A hexagon in the magnetic field B = 1.5

The vertices are (0, 0), (4, 0), (6, 2), (5, 3), (2, 3) and (0, 1). Bound the lowest eigenvalue λ₁ of the continuum (−i∇ − A)², with curl A = B and hard walls.

Bounds, including that on |A|, are rounded outwards (lower ones down, upper ones up). Percentages come from the printed bounds.

The flux is 1.5×13.5/2π = 3.22 quanta. Take A = B(0.1x − 0.6y + 0.6, 0.4x − 0.1y − 1).

corner | A/B | squared
(0, 0) | (0.6, −1) | 1.36
(4, 0) | (1, 0.6) | 1.36
(6, 2) | (0, 1.2) | 1.44
(5, 3) | (−0.7, 0.7) | 0.98
(2, 3) | (−1, −0.5) | 1.25
(0, 1) | (0, −1.1) | 1.21

So |A| ≤ 1.2B, and by the triangle inequality no √λₙ moves faster than 1.2 per unit of B. If the bound so carried for level n exceeds Ritz value n − 1, Lehmann–Goerisch restores tight lower bounds below n. Each step thus spends at least one level. At B = 0, where Lehmann–Goerisch starts the chain from Liu's bound on a higher level, 1.6745 ≤ λ₁ ≤ 1.6746. Each row carries one bound to the next field, checks it against the Ritz value below it, and encloses λ₁ there.

at the old B | new B | carried bound | Ritz | λ₁
λ₁₉ ≥ 22.56 | 0.1 | (√22.56 − 0.12)² ≥ 21.43 | λ₁₈ ≤ 21.14 | 1.676 to 1.677
λ₁₈ ≥ 20.99 | 0.16 | (√20.99 − 0.072)² ≥ 20.33 | λ₁₇ ≤ 19.99 | 1.679 to 1.680
λ₁₇ ≥ 19.83 | 0.25 | (√19.83 − 0.108)² ≥ 18.87 | λ₁₆ ≤ 18.72 | 1.686 to 1.687
λ₁₅ ≥ 18.43 | 0.36 | (√18.43 − 0.132)² ≥ 17.31 | λ₁₄ ≤ 17.22 | 1.698 to 1.699
λ₁₄ ≥ 17.06 | 0.45 | (√17.06 − 0.108)² ≥ 16.17 | λ₁₃ ≤ 16.03 | 1.712 to 1.713
λ₁₃ ≥ 15.93 | 0.59 | (√15.93 − 0.168)² ≥ 14.61 | λ₁₂ ≤ 14.48 | 1.739 to 1.740
λ₁₂ ≥ 14.40 | 0.64 | (√14.40 − 0.06)² ≥ 13.94 | λ₁₁ ≤ 13.84 | 1.751 to 1.752
λ₁₁ ≥ 13.77 | 0.79 | (√13.77 − 0.18)² ≥ 12.46 | λ₁₀ ≤ 12.36 | 1.790 to 1.791
λ₁₀ ≥ 12.30 | 0.89 | (√12.30 − 0.12)² ≥ 11.47 | λ₉ ≤ 11.41 | 1.821 to 1.822
λ₉ ≥ 11.33 | 0.96 | (√11.33 − 0.084)² ≥ 10.77 | λ₈ ≤ 10.68 | 1.845 to 1.846
λ₈ ≥ 10.63 | 1.13 | (√10.63 − 0.204)² ≥ 9.341 | λ₇ ≤ 9.267 | 1.909 to 1.910
λ₇ ≥ 9.246 | 1.3 | (√9.246 − 0.204)² ≥ 8.047 | λ₆ ≤ 7.974 | 1.983 to 1.984
λ₆ ≥ 7.939 | 1.46 | (√7.939 − 0.192)² ≥ 6.893 | λ₅ ≤ 6.850 | 2.061 to 2.062
λ₅ ≥ 6.839 | 1.5 | (√6.839 − 0.048)² ≥ 6.590 | λ₄ ≤ 5.940 | 2.08251 to 2.08256

After 14 steps with 691 quintic functions (3.5 s), 2.08251 ≤ λ₁ ≤ 2.08256, a width of 0.012% of the magnetic shift, which is about 2.08256 − 1.6745 = 0.40806. Also 3.063 ≤ λ₂ ≤ 3.064 and 4.422 ≤ λ₃ ≤ 4.424. The Landau bound λ₁ ≥ B reaches 72% of λ₁, and the diamagnetic bound, which is the field-free 1.6745, reaches 80%. Uncertified, the field-free state has the position covariance C ≈ [0.655, 0.085; 0.085, 0.285], so its shift B² det C/tr C ≈ 0.430 in the best linear gauge is 1.05 times the true one.